Partition function of an Ising spin glass on the complete graph of 7 sites

Spins σ = ±1 on sites a to g have H = −ΣJσσ′ over 21 bonds.
J = 1: ad, ag, bc, bd, be, bg, eg
J = −1: bf, cd, ce, cg, fg
J = 3: ae, af, dg
J = −3: ab, ac, cf, de, df, ef
Bound ln Z at kT = 5.

Bounds are rounded outwards (lower ones down, upper ones up), and the gaps between them come from the printed numbers.

As a trial state, keep only the tree ab, ac, ae, af, df, dg. Correlations multiply along it, with t₁ = tanh(1/5) = 0.1974 and t₃ = tanh(3/5) = 0.5370, so the other bonds' J⟨σσ⟩ are: ad via f, −t₃²; ag via fd, −t₃³; bc via a, t₃²; bd via af, t₃³; be via a, −t₃²; bf via a, t₃²; bg via afd, t₃⁴; cd via af, −t₃³; ce via a, t₃²; cf via a, 3t₃²; cg via afd, −t₃⁴; de via fa, 3t₃³; ef via a, −3t₃²; eg via afd, −t₃⁴; fg via d, t₃². Gibbs–Bogoliubov adds (2t₃² + 2t₃³ − t₃⁴)/T to 7 ln 2 + 6 ln cosh(3/5), so ln Z ≥ 6.033. Retuning the tree's correlations gives 6.155, with ac moving most, to −0.81.

If a random tree contains each bond with probability ρ, then H is the mean of tree models with couplings J/ρ, and convexity bounds ln Z from above. With the four trees
ab, ag, bc, cd, de, ef
ad, ae, bd, bf, ce, dg
af, be, cf, dg, eg, fg
ac, ae, af, bg, cg, df
equally likely, ln Z ≤ 7 ln 2 + (3/2) ln cosh(12/5) + 3 ln cosh(4/5) + (3/2) ln cosh(6/5) ≤ 9.188. Weighting all spanning trees by Π|J| makes ρ = |J| times the effective resistance: it runs from about 0.15 on ad to about 0.49 on dg. The unrounded values give 8.966.

Any n sites can hold Σρ ≤ n − 1, and within that limit the best ρ evens out |J|/ρ. The densest part is the whole graph, with Σ|J| = 39 for six tree bonds. So ln Z ≤ 7 ln 2 + 6 ln cosh(13/10) ≤ 8.924, whatever the signs.

Splitting Z by the relative signs of some spins merges them into one, which feels the sum of their fields. Each line bounds one branch's ln Z with its own best ρ, after any constant ΣJσσ′/T among the merged spins.
e = f: field 6a − 4c − 6d; −3/5 + 6 ln 2 + 3 ln cosh(7/5) + 2 ln cosh(11/10) ≤ 6.881
e = −f: field 2b + 2c + 2g; 3/5 + 6 ln 2 + 5 ln cosh(22/25) ≤ 6.487
e = f = d: field 7a + b − 5c + 3g; −9/5 + 5 ln 2 + 2 ln cosh(3/2) + 2 ln cosh(11/10) ≤ 4.401
e = f = −d: field 5a − b − 3c − 3g; 3/5 + 5 ln 2 + 4 ln cosh(11/10) ≤ 6.114
e = −f = d: field a + 3b + c + 5g; 3/5 + 5 ln 2 + 4 ln cosh(1) ≤ 5.801
e = −f = −d: field −a + b + 3c − g; 3/5 + 5 ln 2 + 4 ln cosh(4/5) ≤ 5.229
e = f = d = a: field −2b − 8c + 4g; −2/5 + 4 ln 2 + ln cosh(8/5) + ln cosh(1) + ln cosh(4/5) ≤ 4.0440
e = f = d = −a: field 4b − 2c + 2g; −16/5 + 4 ln 2 + ln cosh(4/5) + 2 ln cosh(7/10) ≤ 0.3179
e = f = −d = a: field −4b − 6c − 2g; 8/5 + 4 ln 2 + ln cosh(6/5) + ln cosh(1) + ln cosh(4/5) ≤ 5.6909
e = f = −d = −a: field 2b − 4g; −2/5 + 4 ln 2 + ln cosh(4/5) + ln cosh(3/5) + ln cosh(2/5) ≤ 2.9115
e = −f = d = a: field −2c + 6g; 4/5 + 4 ln 2 + ln cosh(6/5) + ln cosh(3/5) + ln cosh(2/5) ≤ 4.4144
e = −f = d = −a: field 6b + 4c + 4g; 2/5 + 4 ln 2 + ln cosh(6/5) + 2 ln cosh(11/10) ≤ 4.7902
e = −f = −d = a: field −2b; 2/5 + 4 ln 2 + ln cosh(2/5) + 2 ln cosh(3/10) ≤ 3.3393
e = −f = −d = −a: field 4b + 6c − 2g; 4/5 + 4 ln 2 + ln cosh(6/5) + ln cosh(1) + ln cosh(4/5) ≤ 4.8909
The table sums Z over the branches, giving each its own retuned tree for the lower bound. The spins are picked greedily for the upper bound, in an untimed search. Gaps are relative to ln Z − 7 ln 2, which by enumeration is 1.547.
spins merged | ln Z ≥ | ln Z ≤ | gap | time
ef | 6.294 | 7.397 | 71% | 0.07 s
efd | 6.355 | 6.958 | 39% | 0.1 s
efda | 6.385 | 6.603 | 14% | 0.1 s

Of 35 rings of 3 bonds, 17 are frustrated; of 105 rings of 4 bonds, 52 are frustrated. Enumeration gives the levels −21 (×2), −17 (×6), −13 (×8), −9 (×16), … and ln Z = 6.399. Bethe's choice ρ = 1 gives 6.622, which the bounds already show to be too high. At other temperatures, without branching, ln Z is bounded as follows.
T | tree ≥ | exact | reweighted ≤
20 | 4.92 | 4.96 | 5.17
10 | 5.15 | 5.28 | 6.04
5/2 | 9.62 | 9.71 | 16.33
5/4 | 17.60 | 17.61 | 31.90